A one-dimensional cluster ABC with contact forces

The real line holds one particle A of mass 3, one particle B of mass 3 and one particle C of mass 2. H = Σpᵢ²/2mᵢ + Σgᵢⱼδ(xᵢ − xⱼ) over three pairs (ħ = 1), where g(AB) = −4, g(AC) = 0 and g(BC) = −1. Is ABC stable, and where is the bottom E of its spectrum?

Decimal bounds, including those on the margin of stability, are rounded outwards (lower ones down, upper ones up). Percentages come from the printed bounds.

A pair of reduced mass μ has the cusp exp(−κ|x|), with κ = −μg: κ(AB) = 4 × 3/2 = 6, κ(AC) = 0 × 6/5 = 0 and κ(BC) = 1 × 6/5 = 6/5. So AB is bound at −½ × 6 × 4 = −12 and BC is bound at −½ × 6/5 × 1 = −3/5.

Hall–Post: the internal kinetic energy is the sum of the pairs' relative ones with weights (mᵢ + mⱼ)/8, and each weight divides that pair's energy. That gives E ≥ −12/(3/4) − (3/5)/(5/8) = −424/25 = −16.9600.

Barta: E is at least the least Hψ/ψ of any positive ψ. The product ψ of the three cusps cancels every δ, and decays in each gap at the rate a = Σκ of the pairs spanning it. With vᵢ = −∂ᵢ ln ψ/mᵢ, the three orderings up to reflection have
ordering | a | v | Hψ/ψ = −Σ½mv² | probability
ABC | 6, 6/5 | −2, 8/5, 3/5 | −6 − 96/25 − 9/25 = −51/5 | 1/2
ACB | 6, 36/5 | −2, −3/5, 12/5 | −6 − 9/25 − 216/25 = −15 | 1/12
BAC | 36/5, 6/5 | −12/5, 2, 3/5 | −216/25 − 6 − 9/25 = −15 | 5/12
The least value, in ACB and BAC, proves E ≥ −15. The probabilities go as 1/Πa, and averaging gives E ≤ −63/5 = −12.6000.

The v need not be a gradient. Squaring ∂ᵢ + mᵢvᵢ proves E ≥ −max Σ½mv² whenever the separation speeds of two neighbours, before and after their exchange, add up to at least −2g: 8 for AB, 0 for AC and 2 for BC. The optimum rounds to this, with v reversed and negated in mirror images.
ordering | v | Σ½mv²
ABC | −2.26, 1.71, 0.82 | 12.71995
ACB | −1.8, −0.66, 2.23 | 12.75495
BAC | −2.23, 1.8, 0.66 | 12.75495
In BAC, for instance, BA has 4.03 + 3.97 = 8 with ABC and AC has −1.14 + 1.14 = 0 with BCA. Hence E ≥ −12.75495.

For an upper bound, let the rate in a gap depend freely on the two groups that it separates: a = 6.4 for A–BC, 6.9 for B–AC and 1.4 for C–AB.
ordering | probability | v | Σ½mv² | contacts Σga
ABC | 0.4694 | −32/15, 5/3, 0.7 | 11.48 | −25.6 − 1.4 = −27
ACB | 0.0952 | −32/15, −0.25, 2.3 | 14.82 | −6.9
BAC | 0.4354 | −2.3, 11/6, 0.7 | 13.47 | −27.6
The unrounded entries give E ≤ −12.6819, and sums of 3, 8 and 24 such functions give −12.6935, −12.7033 and −12.7047 (0.61 s).

Against E ≤ −12.7047, relative gaps are 33% for Hall–Post, 18% for Barta and 0.27% for the unrounded v, whose bound is −12.7395 (9 ms). Uncertified, the optimum's multipliers (and the trial state) give probability 0.443 (0.457) to ABC, 0.448 (0.442) to BAC and 0.109 (0.101) to ACB, while ⟨δ⟩ is 6.00 (6.01) for AB, 1.17 (1.21) for AC and 1.46 (1.38) for BC.

Thresholds are −12 for C + AB, −3/5 for A + BC and 0 for B + AC. So ABC is stable, by at least 0.7047 and at most 0.7395, against C + AB.